Six quantum particles joined as a network of 11 bonds: bounds from springs

Six distinguishable particles of mass 1 move in the one-dimensional continuum at zero total momentum. They are bonded along 12, 13, 16, 23, 24, 25, 26, 36, 45, 46, 56, and H = Σpᵢ²/2mᵢ + Σ_bonds v(r), with ħ = 1. Bound the ground-state energy E for v = ln r and v = r.

Bounds are rounded outwards (lower ones down, upper ones up), and the constants in their formulas in the safe direction; error margins can move even an exact value by one in its last digit. Percentages come from the printed numbers.

If the kinetic energy is at least Σap², with each p conjugate to its bond, then E is at least the sum of the lowest levels e(a) of ap² + v. The naive split divides each particle's 1/2m equally among its bonds. Any springs kr²/2 on the bonds give a split that wastes nothing: if their ground state has ⟨r²⟩ = (1/2)D on a bond, then a = kD²/2 and p = Σₗ⟨rₗ·r⟩pₗ/⟨r²⟩ (optimized Hall–Post). In the tables D, a and e are rounded down in turn, and sums count each bond of a row. For k = 1 the normal modes' z = ω² solve (z − 2)(z − 4)²(z − 6)² = 0, and are 2, 4, 4, 6, 6, so Σω = ΣD ≈ 10.31.
bonds | naive a | D | a
12, 16, 23, 24, 25, 36, 46, 56 | 1/6 + 1/10 = 4/15 | 0.93708 | 0.43905
13, 45 | 1/6 + 1/6 = 1/3 | 0.99999 | 0.49999
26 | 1/10 + 1/10 = 1/5 | 0.81649 | 0.33332

For v = ln r, scaling gives e(a) ≥ −0.529838 + (ln a)/2. The best springs obey k ∝ 1/D, solved by iteration (0.04 s) and rounded.
bond | naive e | e at k = 1 | tuned k | D | a | e
12 (×8) | −1.1908 | −0.9415 | 0.85 | 1.01593 | 0.43864 | −0.9419
13 (×2) | −1.0792 | −0.8765 | 0.78 | 1.10769 | 0.47852 | −0.8984
26 | −1.3346 | −1.0792 | 1 | 0.86066 | 0.37036 | −1.0265
Summing over bonds gives E ≥ −13.0194 (naive), −10.3642 (k = 1) and −10.3585 (tuned k). Parabolas α + 5.37 kr²/2 that touch v lie above it, so envelope theory gives Σα + (1/2)Σω ≤ −13.8460 + 4.7486 × √5.37, and E ≤ −2.8419. A Gaussian with variances sD has ⟨H⟩ ≤ 1.1872/s + 5.5 ln s − 6.8964, so E ≤ −9.8287 at s = 0.216. Write it as exp(−ρ²/4s). Any function of this hyperradius ρ sees at most −0.94976∇² + 11 ln ρ − 14.576 in 5 dimensions, the operator that reproduces those terms, so E ≤ −9.9953. A sum of 50 Gaussians reaches −10.1087 (12 s).
Thus −10.3585 ≤ E ≤ −10.1087. Relative to ⟨T⟩ = 5.5, the three splits fall short by 53%, 4.6% and 4.5%, and the envelope misses by 132%. Tuning the springs closes 2% of the gap left at k = 1.

For v = r, scaling gives e(a) ≥ 1.01879 a^(1/3). The best springs obey k ∝ 1/√D, solved by iteration (0.05 s) and rounded.
bond | naive e | e at k = 1 | tuned k | D | a | e
12 (×8) | 0.6557 | 0.77432 | 0.93 | 0.97194 | 0.43927 | 0.77445
13 (×2) | 0.7063 | 0.80860 | 0.89 | 1.04828 | 0.48900 | 0.80264
26 | 0.5957 | 0.70638 | 1 | 0.83624 | 0.34964 | 0.71772
Summing over bonds gives E ≥ 7.2539 (naive), 8.51814 (k = 1) and 8.51860 (tuned k). Parabolas α + 1.79 kr²/2 that touch v lie above it, so envelope theory gives Σα + (1/2)Σω ≤ 3.3099 + 4.9668 × √1.79, and E ≤ 9.9551. A Gaussian with variances sD has ⟨H⟩ ≤ 1.2417/s + 8.6564 √s, so E ≤ 8.5638 at s = 0.435. Functions of its hyperradius see at most −0.99336∇² + 4.0685 ρ in 5 dimensions, so E ≤ 8.5473. A sum of 50 Gaussians reaches 8.5391 (13 s).
Thus 8.51860 ≤ E ≤ 8.5391. Relative to the best upper bound, the three splits fall short by 15%, 0.25% and 0.24%, and the envelope misses by 17%. Tuning the springs closes 2% of the gap left at k = 1.